Extended Bose–Hubbard model on the tetragonal lattice at fixed chemical potential: moment bootstrap

Each site of the infinite tetragonal lattice (square layers directly above one another) holds any number of bosons, n = b†b. A site has 4 in-plane bonds and 2 interlayer bonds.
H = −Σ_in-plane (b_i†b_j + h.c.) − 2 Σ_interlayer (b_i†b_j + h.c.) + 2 Σ_in-plane n_i n_j + 4 Σ_interlayer n_i n_j + 15 Σ n_i(n_i − 1) − 28 Σ n_i.
Bound e, the lowest energy per site over all particle numbers.

Bounds and proved ranges are rounded outwards (lower ends down, upper ends up). Gaps come from the rounded bounds.

For a first lower bound, dropping (b_i − b_j)†(b_i − b_j) ≥ 0 and n_i n_j ≥ 0 from every bond leaves 15n(n − 1) − 36n on each site. For n = 0, 1, 2, … this convex function starts 0, −36, −42, −18, 36, so e ≥ −42.

Trial states give the upper bounds −20.86 from a mean-field product with ⟨n⟩ = 1.02 and |⟨b⟩| = 0.72; −21.10 from a product of clusters of 4 sites.

The bootstrap works with the moments of a large periodic lattice's ground state, which stays a ground state when averaged over the space group, complex conjugation and the global phase. Let 1 be a neighbour of site 0 across an in-plane bond and 2 be a neighbour across an interlayer bond, and average over the choices. Then
e = −28⟨n⟩ + 15⟨b†²b²⟩ − 4⟨b₀†b₁⟩ − 4⟨b₀†b₂⟩ + 4⟨n₀n₁⟩ + 4⟨n₀n₂⟩.
Minimizing this under constraints that the ground state obeys gives a lower bound. For any operators O, the matrix ⟨O†O′⟩ is positive (positivity), and ⟨[H, O]⟩ = 0 (stationarity). As no O can lower the energy, the matrix G(O, O′) = ½⟨O†[H, O′] + O′†[H, O]⟩ is positive too (stability). For example,
G(b, b) = 28⟨n⟩ − 30⟨b†²b²⟩ + 4⟨b₀†b₁⟩ + 4⟨b₀†b₂⟩ − 8⟨n₀n₁⟩ − 8⟨n₀n₂⟩
G(b†, b†) = −28 + 48⟨n⟩ + 30⟨b†²b²⟩ − 4⟨b₀†b₁⟩ − 4⟨b₀†b₂⟩ + 8⟨n₀n₁⟩ + 8⟨n₀n₂⟩
G(n, n) = 4⟨b₀†b₁⟩ + 4⟨b₀†b₂⟩
G(b², b²) = 26⟨b†²b²⟩ − 60⟨b†³b³⟩ + 8⟨b₀†²b₀b₁⟩ + 8⟨b₀†²b₀b₂⟩ − 16⟨b₀†²b₁†b₀²b₁⟩ − 16⟨b₀†²b₂†b₀²b₂⟩
G(b†b², b†b²) = −2⟨b†²b²⟩ − 62⟨b†³b³⟩ − 30⟨b†⁴b⁴⟩ + 8⟨b₀†²b₀b₁⟩ + 8⟨b₀†²b₀b₂⟩ − 8⟨b₀†²b₁†b₀²b₁⟩ − 8⟨b₀†²b₂†b₀²b₂⟩ + 4⟨b₀†³b₀²b₁⟩ + 4⟨b₀†³b₀²b₂⟩ − 8⟨b₀†³b₁†b₀³b₁⟩ − 8⟨b₀†³b₂†b₀³b₂⟩
G(b†², b†²) = −52 + 320⟨n⟩ + 334⟨b†²b²⟩ + 60⟨b†³b³⟩ − 16⟨b₀†b₁⟩ − 16⟨b₀†b₂⟩ + 64⟨n₀n₁⟩ + 64⟨n₀n₂⟩ − 8⟨b₀†²b₀b₁⟩ − 8⟨b₀†²b₀b₂⟩ + 16⟨b₀†²b₁†b₀²b₁⟩ + 16⟨b₀†²b₂†b₀²b₂⟩
G(b, b†b²) = −2⟨b†²b²⟩ − 30⟨b†³b³⟩ + 4⟨b₀†²b₀b₁⟩ + 4⟨b₀†²b₀b₂⟩ − 8⟨b₀†²b₁†b₀²b₁⟩ − 8⟨b₀†²b₂†b₀²b₂⟩

The first rung is positivity for the operators 1, b₀², b₀³, and b, b† and n on site 0 and its 6 neighbours. Later rungs add stationarity and stability, which grow with the moments in use, and these groups of operators with their adjoints (not counting any that the first rung has):
hops (12 operators): b_i†b_j, n_j on bonds at site 0
far (36 operators): b within two steps
cubics (62 operators): b_i, n_i b_i, n_i b_j, b_i†b_j² on the hops' bonds
pairs (25 operators): b_i², b_i b_j there
quartics (37 operators): b_i†²b_i², b_i†²b_i b_j, n_i n_j there
integers: ⟨O†(n₀ − m)(n₀ − m − 1)O′⟩ is positive, for m = 0…3 and O of degree 2 or less
Each dual certificate is checked in interval arithmetic. Its residual is controlled by a priori bounds ⟨b†ᵏbᵏ⟩ ≤ 2.2, 2.7, 2.1, 1.1, … for k = 1, 2, …, which follow from G(bᵏ, bᵏ) ≥ 0.

Each row keeps the earlier constraints. Where there was a choice, the first column shows the gap that each candidate would leave, and the best was taken. Gaps to −21.10 are relative to the size of the best trial state's hopping energy, which is 4.25.
gap if added | added | moments | largest matrix | e ≥ | gap | seconds (other candidates excluded)
– | first rung | 15 | 8 | −28.28 | 169% | 0.03
– | stationarity and stability | 46 | 8 | −28.28 | 169% | 0.02
hops 41%, far 169%, cubics 67%, pairs 169%, quartics 163%, integers 158% | hops | 197 | 20 | −22.85 | 41% | 0.09
far 41%, cubics 32%, pairs 37%, quartics 28%, integers 41% | quartics | 433 | 57 | −22.29 | 28% | 0.4
far 28%, cubics 25%, pairs 27%, integers 27% | cubics | 1328 | 57 | −22.15 | 25% | 4
far 20%, pairs 25%, integers 24% | far | 2024 | 57 | −21.93 | 20% | 12
pairs 20%, integers 19% | integers | 2024 | 57 | −21.90 | 19% | 12
– | pairs | 2024 | 57 | −21.89 | 19% | 16
The last rung has 107 stationarity equations. Its gap is 37% without stability, 29% without hops, 26% without cubics, 25% without quartics, 24% without far, 20% without integers and still 19% without stationarity or without pairs.

Some optimal moments of the first and last rungs follow. They are uncertified, and quantities at an optimum use their unrounded values. Extremizing a moment on the last rung, with the energy held below the best trial state's, proves a range for it. A dash marks a first-rung moment that isn't in e, or a range that wasn't calculated.
moment | first rung | last rung | proved range
⟨n⟩ | 1.11 | 1.03 | 0.91 to 1.14
⟨b†²b²⟩ | 0.12 | 0.25 | 0.05 to 0.47
⟨b₀†b₁⟩ | 1.11 | 0.58 | 0.12 to 0.79
⟨b₀†b₂⟩ | 1.109 | 0.652 | –
⟨n₀n₁⟩ | 1.229 | 1.018 | –
⟨b†³b³⟩ | – | 0.013 | –
At the last optimum, G(b, b†b²)² ≤ G(b, b) G(b†b², b†b²) reads 1.11² ≤ 10.1 × 1.58. The bounds leave open whether the density is exactly 1. In all, −21.89 ≤ e ≤ −21.10. Fitted to the last rung's moments, the operator A ≈ b₀ + 1.99n₀b₀ − 0.33 Σ_in-plane b_j − 0.64 Σ_interlayer b_j + 0.11n₀ Σ_in-plane b_j + 0.17n₀ Σ_interlayer b_j − 0.1 Σ_in-plane n_j b_j − 0.075 Σ_interlayer n_j b_j has ⟨A†A⟩ = 0.020 before rounding, against 1.0 for its first term alone, so its square is a nearly tight constraint.

With stationarity, stability, hops, quartics and cubics added, at other chemical potentials:
coefficient of Σ n | e ≥ | trial state's e | ⟨n⟩
−13 | −8.92 | −7.97 | 0.53 to 0.89
−41/2 | −15.03 | −13.94 | 0.71 to 1.04
−71/2 | −30.37 | −29.26 | 1.00 to 1.34
−43 | −39.88 | −38.59 | 1.16 to 1.52